Sums of squares for a spin-½ chain with XXZ, ZXX, ZZ and Z terms

Each site n ∈ ℤ has a spin ½, with Pauli matrices Xₙ, Yₙ, Zₙ, and

H = Σₙ [−XₙXₙ₊₁Zₙ₊₂ − ZₙXₙ₊₁Xₙ₊₂ − 2 ZₙZₙ₊₁ − Zₙ].

Bound the ground-state energy per site, e, by writing H as a constant plus squares.

Bounds are rounded outwards (lower ones down, upper ones up), but values after ≈ are rounded to the nearest. Gaps come from the printed numbers.

Term by term, e ≥ −5. Anticommuting terms do better, with a term shared among its translates where that helps: (−0.5X₁X₂Z₃ − 0.5X₂X₃Z₄ − Z₂)² = 1.5 and (−0.5Z₁X₂X₃ − 0.5Z₃X₄X₅ − 2Z₃Z₄)² = 4.5, so e ≥ −√1.5 − √4.5 ≥ −3.347.

A square A†A has a nonnegative mean, and a Pauli string's lies in [−1, 1]. Write ≃ for equality once summed over translates.
A = 3 − 3Z₂Z₃ − X₁X₂Z₃ − X₃X₄Z₅ has A†A = 20 − 18Z₂Z₃ − 6X₁X₂Z₃ − 6X₃X₄Z₅ ≃ 20 − 18Z₁Z₂ − 12X₁X₂Z₃.
B = 10 − 9Z₃ − 3Z₁X₂X₃ − 3Z₂X₃X₄ has B†B = 199 − 180Z₃ − 60Z₁X₂X₃ − 60Z₂X₃X₄ ≃ 199 − 180Z₁ − 120Z₁X₂X₃.
C = 10 − 9Z₃Z₄ − 3Z₁X₂X₃ − 3Z₃X₄X₅ has C†C = 199 − 180Z₃Z₄ − 60Z₁X₂X₃ − 60Z₃X₄X₅ ≃ 199 − 180Z₁Z₂ − 120Z₁X₂X₃.
The summand of H is then ≃ (1/12) A†A + (1/180) B†B + (1/360) C†C − 133/40, so e ≥ −133/40 ≈ −3.3250.

Matrix-product states of bond dimension χ give e ≤ −3.2897 (χ = 2), −3.297213 (χ = 4) and −3.297239 (χ = 8 to 32). From its unrounded means, the best has ⟨A†A⟩ = 0.216, ⟨B†B⟩ = 1.17 and ⟨C†C⟩ = 1.16. With their weights these contribute 0.0180 + 0.0065 + 0.0032 = 0.0277, which up to rounding is its excess over −133/40. The best product state found has −3.000000, which puts the correlation energy at about 0.297239. Gaps to −3.297239 below are fractions of that.

A semidefinite program finds the best squares built from all strings, of limited length, in a window of sites, with leftover terms of H bounded by their size:

most factors | most sites spanned | window | strings | e ≥ | gap | time
1 | 1 | 4 | 13 | −5 | 573% | 0.01 s
1 | 1 | 12 | 37 | −5 | 573% | 0.01 s
2 | 2 | 4 | 40 | −3.343 | 15% | 0.01 s
2 | 2 | 10 | 112 | −3.309 | 4.0% | 0.08 s
2 | 3 | 6 | 100 | −3.3035 | 2.1% | 0.07 s
3 | 3 | 4 | 112 | −3.343 | 15% | 0.04 s
3 | 3 | 6 | 208 | −3.29745 | 0.071% | 0.4 s
2 | 3 | 10 | 184 | −3.3014 | 1.4% | 0.4 s
3 | 3 | 8 | 304 | −3.297284 | 0.015% | 2 s
3 | 4 | 6 | 397 | −3.297314 | 0.025% | 2 s

So −3.297284 ≤ e ≤ −3.297239. The lower bound comes from the row (3, 3, 8), by a separate certificate that is not printed.

uncertified mean | best row's optimum | trial state
XₙXₙ₊₁Zₙ₊₂ | 0.269 | 0.269
ZₙXₙ₊₁Xₙ₊₂ | 0.269 | 0.269
ZₙZₙ₊₁ | 0.920 | 0.920
Zₙ | 0.920 | 0.920